Bosons with three-body repulsion on the simple cubic lattice at fixed chemical potential: moment bootstrap

Each site of the infinite simple cubic lattice holds any number of bosons, n = b†b. A site has 6 neighbours.
H = −Σ_⟨ij⟩ (b_i†b_j + h.c.) + 20 Σ n_i(n_i − 1) + (40/3) Σ n_i(n_i − 1)(n_i − 2) − 28 Σ n_i.
Bound e, the lowest energy per site over all particle numbers.

Bounds and proved ranges are rounded outwards (lower ends down, upper ends up). Gaps come from the rounded bounds.

For a first lower bound, dropping (b_i − b_j)†(b_i − b_j) ≥ 0 from every bond leaves 20n(n − 1) + (40/3)n(n − 1)(n − 2) − 34n on each site. For n = 0, 1, 2, … this convex function starts 0, −34, −28, 98, so e ≥ −34.

Trial states give the upper bounds −28.141 from a mean-field product with ⟨n⟩ = 1.08 and |⟨b⟩| = 0.50; −28.209 from a product of clusters of 4 sites. A pair gas starts from n = 1 everywhere, with energy −28. Exciting a bond to the normalized first-order correction to its two sites costs Δ = 40, with matrix element τ = 2. Let ψ be the square root of a distribution that excites disjoint bonds with weight y² each, y = 0.049. As ψ ≥ 0 and no off-diagonal element of H is positive, other hops can be dropped, and a bond that is excited with probability w adds at most w(Δ − 2τ/y). The monomer–dimer recursion gives w ≥ 0.002339. With 3 bonds per site that adds at most −0.292, so e ≤ −28.292.

The bootstrap works with the moments of a large periodic lattice's ground state, which stays a ground state when averaged over the space group, complex conjugation and the global phase. Let 1 be a neighbour of site 0, and average over the choices. Then
e = −28⟨n⟩ + 20⟨b†²b²⟩ + (40/3)⟨b†³b³⟩ − 6⟨b₀†b₁⟩.
Minimizing this under constraints that the ground state obeys gives a lower bound. For any operators O, the matrix ⟨O†O′⟩ is positive (positivity), and ⟨[H, O]⟩ = 0 (stationarity). As no O can lower the energy, the matrix G(O, O′) = ½⟨O†[H, O′] + O′†[H, O]⟩ is positive too (stability). For example,
G(b, b) = 28⟨n⟩ − 40⟨b†²b²⟩ − 40⟨b†³b³⟩ + 6⟨b₀†b₁⟩
G(b†, b†) = −28 + 52⟨n⟩ + 160⟨b†²b²⟩ + 40⟨b†³b³⟩ − 6⟨b₀†b₁⟩
G(n, n) = 6⟨b₀†b₁⟩
G(b², b²) = 16⟨b†²b²⟩ − 160⟨b†³b³⟩ − 80⟨b†⁴b⁴⟩ + 12⟨b₀†²b₀b₁⟩
G(b†b², b†b²) = −12⟨b†²b²⟩ − 252⟨b†³b³⟩ − 240⟨b†⁴b⁴⟩ − 40⟨b†⁵b⁵⟩ + 12⟨b₀†²b₀b₁⟩ + 6⟨b₀†³b₀²b₁⟩
G(b†², b†²) = −32 + 896⟨n⟩ + 1904⟨b†²b²⟩ + 800⟨b†³b³⟩ + 80⟨b†⁴b⁴⟩ − 24⟨b₀†b₁⟩ − 12⟨b₀†²b₀b₁⟩
G(b, b†b²) = −12⟨b†²b²⟩ − 120⟨b†³b³⟩ − 40⟨b†⁴b⁴⟩ + 6⟨b₀†²b₀b₁⟩

The first rung is positivity for the operators 1, b₀², b₀³, and b, b† and n on site 0 and its 6 neighbours. Later rungs add stationarity and stability, which grow with the moments in use, and these groups of operators with their adjoints (not counting any that the first rung has):
hops (12 operators): b_i†b_j, n_j on bonds at site 0
far (36 operators): b within two steps
cubics (62 operators): b_i, n_i b_i, n_i b_j, b_i†b_j² on the hops' bonds
pairs (25 operators): b_i², b_i b_j there
quartics (37 operators): b_i†²b_i², b_i†²b_i b_j, n_i n_j there
integers: ⟨O†(n₀ − m)(n₀ − m − 1)O′⟩ is positive, for m = 0…3 and O of degree 2 or less
Each dual certificate is checked in interval arithmetic. Its residual is controlled by a priori bounds ⟨b†ᵏbᵏ⟩ ≤ 1.9, 1.6, 0.67, 0.24, … for k = 1, 2, …, which follow from G(bᵏ, bᵏ) ≥ 0.

Each row keeps the earlier constraints. Where there was a choice, the first column shows the gap that each candidate would leave, and the best was taken. Gaps to −28.292 are relative to the size of the best trial state's retained hopping energy, which is 0.573.
gap if added | added | moments | largest matrix | e ≥ | gap | seconds (other candidates excluded)
– | first rung | 9 | 8 | −36.451 | 1424% | 0.03
– | stationarity and stability | 18 | 8 | −36.451 | 1424% | 0.03
hops 496%, far 1424%, cubics 467%, pairs 1424%, quartics 928%, integers 996% | cubics | 59 | 38 | −30.970 | 467% | 0.06
hops 318%, far 466%, pairs 467%, quartics 181%, integers 163% | integers | 64 | 38 | −29.226 | 163% | 0.1
hops 135%, far 144%, pairs 146%, quartics 115% | quartics | 94 | 45 | −28.949 | 115% | 0.2
hops 90%, far 100%, pairs 102% | hops | 163 | 57 | −28.806 | 90% | 0.5
far 83%, pairs 85% | far | 194 | 57 | −28.768 | 83% | 0.8
– | pairs | 219 | 57 | −28.754 | 81% | 0.6
The last rung has 8 stationarity equations. Its gap is 120% without stability, 116% without integers, 109% without quartics, 98% without cubics, 94% without hops, 85% without far, 83% without pairs and 82% without stationarity.

Some optimal moments of the first and last rungs follow. They are uncertified, and quantities at an optimum use their unrounded values. Extremizing a moment on the last rung, with the energy held below the best trial state's, proves a range for it. A dash marks a first-rung moment that isn't in e.
moment | first rung | last rung | proved range
⟨n⟩ | 1.35 | 1.11 | 0.99 to 1.27
⟨b†²b²⟩ | 0.47 | 0.24 | 0.01 to 0.57
⟨b₀†b₁⟩ | 1.35 | 0.44 | 0.07 to 0.72
⟨n₀n₁⟩ | – | 1.21 | 0.97 to 1.58
⟨b†³b³⟩ | 0.000 | 0.00001 | −0.001 to 0.030
The bounds leave open whether the density is exactly 1. In all, −28.754 ≤ e ≤ −28.292. Fitted to the last rung's moments, the operator A ≈ b₀ + 3.97n₀b₀ − 0.61 Σ_j b_j + 0.36n₀ Σ_j b_j − 0.55 Σ_j n_j b_j has ⟨A†A⟩ = 0.10 before rounding, against 1.1 for its first term alone, so its square is a nearly tight constraint.

With stationarity, stability, cubics, integers and quartics added, at other chemical potentials:
coefficient of Σ n | e ≥ | trial state's e | ⟨n⟩
−8 | −8.63 | −8.29 | 0.82 to 1.02
−18 | −18.59 | −18.29 | 0.967 to 1.050
−38 | −41.96 | −40.60 | 1.16 to 1.74
−48 | −58.07 | −56.71 | 1.47 to 2.00